Temple's inequality by Wick ordering in two dimensions

(a) A particle in two dimensions has H = −∇² + V with V = x⁴/10 + y⁴ + xy²/2 + x² (ħ²/2m = 1). E₀ is its lowest energy. Enclose E₀ from the mean and variance of H in a Gaussian.
(b) As in (a), with V = x⁴/10 + y⁴ + xy²/2 + x² + y².
(c) As in (a), with V = x⁴/10 + y⁴ + xy²/2 + x² + 4y².

Bounds are rounded outwards (lower ones down, upper ones up), and energy variances are rounded up. Gaps and percentages come from the rounded numbers as printed.

(a) The ground state is unchanged by every reversal of coordinates that keeps V; let E₁ be the next such level. With V₀ = x² + y²,
  V − V₀ = (1/10)(x² − 5/4)² + (y² + x/4 − 1/2)² + (3/16)(x + 2/3)² − 47/96
V₀'s first such excited state is the one that grows as x times its Gaussian, at 1 + 1 + 2 = 4, so E₁ ≥ 4 − 47/96 > 7/2 = ρ. If E₁ ≥ ρ, then (H − E₀)(H − ρ) ≥ 0, so a state of mean energy η < ρ and variance σ² gives Temple's bounds η − σ²/(ρ − η) ≤ E₀ ≤ η.

If a Gaussian φ² gives x the variance α, the Wick powers :x²: = x² − α, :x³: = x³ − 3αx and :x⁴: = x⁴ − 6αx² + 3α² are orthogonal, with ⟨(:xⁿ:)²⟩ = n!αⁿ. Mixed powers are their products. In them, the constant term of Hφ/φ is η and the rest gives σ².

Take φ = e^(−x²/2 − y²), with variances (1/2, 1/4). Then
  Hφ/φ = x⁴/10 + y⁴ + xy²/2 − 4y² + 3
    = (1/10):x⁴: + :y⁴: + (1/2):xy²: + (3/10):x²: − (5/2):y²: + (1/8):x: + 181/80
  σ² = (1/10)²(3/2) + (3/32) + (1/2)²(1/16) + (3/10)²(1/2) + (5/2)²(1/8) + (1/8)²(1/2) ≤ 0.959
with 81% of that from :y²:. So η = 181/80 and E₀ ≥ 181/80 − 0.959/(7/2 − 181/80) = 58907/39600 > 1.48.

Take φ = e^(−x²/2 − 3y²/4), with variances (1/2, 1/3). Then
  Hφ/φ = x⁴/10 + y⁴ + xy²/2 − 9y²/4 + 5/2
    = (1/10):x⁴: + :y⁴: + (1/2):xy²: + (3/10):x²: − (1/4):y²: + (1/6):x: + 259/120
  σ² = (1/10)²(3/2) + (8/27) + (1/2)²(1/9) + (3/10)²(1/2) + (1/4)²(2/9) + (1/6)²(1/2) ≤ 0.412
with 72% of that from :y⁴:. So η = 259/120 and E₀ ≥ 259/120 − 0.412/(7/2 − 259/120) > 1.85.

So 1.85 ≤ E₀ ≤ 2.16, a gap of 15% of the zero-point energy. Numerically (uncertified) E₀ ≈ 2.116. On the same scale the lower bounds 1.48 and 1.85 miss it by 30% and 13%, and the upper bounds 2.27 and 2.16 by 7.3% and 2.1%.

(b) With V₀ = x² + y²,
  V − V₀ = (1/10)(x² − y² − 1)² + (9/10)(y² + x/18 − 2/9)² + (1/5)(xy + y)² + (71/360)(x + 4/71)² − 103/710
V₀'s first such excited state is the one that grows as x times its Gaussian, at 1 + 1 + 2 = 4, so E₁ ≥ 4 − 103/710 > 19/5 = ρ.

Take φ = e^(−x²/2 − y²), with variances (1/2, 1/4). Then
  Hφ/φ = x⁴/10 + y⁴ + xy²/2 − 3y² + 3
    = (1/10):x⁴: + :y⁴: + (1/2):xy²: + (3/10):x²: − (3/2):y²: + (1/8):x: + 201/80
  σ² = (1/10)²(3/2) + (3/32) + (1/2)²(1/16) + (3/10)²(1/2) + (3/2)²(1/8) + (1/8)²(1/2) ≤ 0.459
with 61% of that from :y²:. So η = 201/80 and E₀ ≥ 201/80 − 0.459/(19/5 − 201/80) = 88827/41200 > 2.155.

Take φ = e^(−3x²/5 − 9y²/10), with variances (5/12, 5/18). Then
  Hφ/φ = x⁴/10 + y⁴ + xy²/2 − 11x²/25 − 56y²/25 + 3
    = (1/10):x⁴: + :y⁴: + (1/2):xy²: − (19/100):x²: − (43/75):y²: + (5/36):x: + 2141/864
  σ² = (1/10)²(625/864) + (625/4374) + (1/2)²(125/1944) + (19/100)²(25/72) + (43/75)²(25/162) + (5/36)²(5/12) ≤ 0.238
with 60% of that from :y⁴:. So η = 2141/864 and E₀ ≥ 2141/864 − 0.238/(19/5 − 2141/864) > 2.297.

So 2.297 ≤ E₀ ≤ 2.479, a gap of 7.4% of the zero-point energy. Numerically (uncertified) E₀ ≈ 2.4510. On the same scale the lower bounds 2.155 and 2.297 miss it by 12% and 6.3%, and the upper bounds 2.513 and 2.479 by 2.5% and 1.1%.

(c) With V₀ = x² + 4y²,
  V − V₀ = (1/10)(x² − 5/4)² + (y² + x/4)² + 3x²/16 − 5/32
V₀'s first such excited state is the one that grows as x times its Gaussian, at 1 + 2 + 2 = 5, so E₁ ≥ 5 − 5/32 > 24/5 = ρ.

Take φ = e^(−x²/2 − 5y²/4), with variances (1/2, 1/5). Then
  Hφ/φ = x⁴/10 + y⁴ + xy²/2 − 9y²/4 + 7/2
    = (1/10):x⁴: + :y⁴: + (1/2):xy²: + (3/10):x²: − (21/20):y²: + (1/10):x: + 649/200
  σ² = (1/10)²(3/2) + (24/625) + (1/2)²(1/25) + (3/10)²(1/2) + (21/20)²(2/25) + (1/10)²(1/2) ≤ 0.202
with 44% of that from :y²:. So η = 649/200 and E₀ ≥ 649/200 − 0.202/(24/5 − 649/200) > 3.115.

Take φ = e^(−7x²/12 − 7y²/6), with variances (3/7, 3/14). Then
  Hφ/φ = x⁴/10 + y⁴ + xy²/2 − 13x²/36 − 13y²/9 + 7/2
    = (1/10):x⁴: + :y⁴: + (1/2):xy²: − (131/1260):x²: − (10/63):y²: + (3/28):x: + 113/35
  σ² = (1/10)²(1944/2401) + (243/4802) + (1/2)²(27/686) + (131/1260)²(18/49) + (10/63)²(9/98) + (3/28)²(3/7) ≤ 0.0798
with 63% of that from :y⁴:. So η = 113/35 and E₀ ≥ 113/35 − 0.0798/(24/5 − 113/35) > 3.177.

So 3.177 ≤ E₀ ≤ 3.229, a gap of 1.6% of the zero-point energy. Numerically (uncertified) E₀ ≈ 3.2209. On the same scale the lower bounds 3.115 and 3.177 miss it by 3.3% and 1.4%, and the upper bounds 3.245 and 3.229 by 0.75% and 0.25%.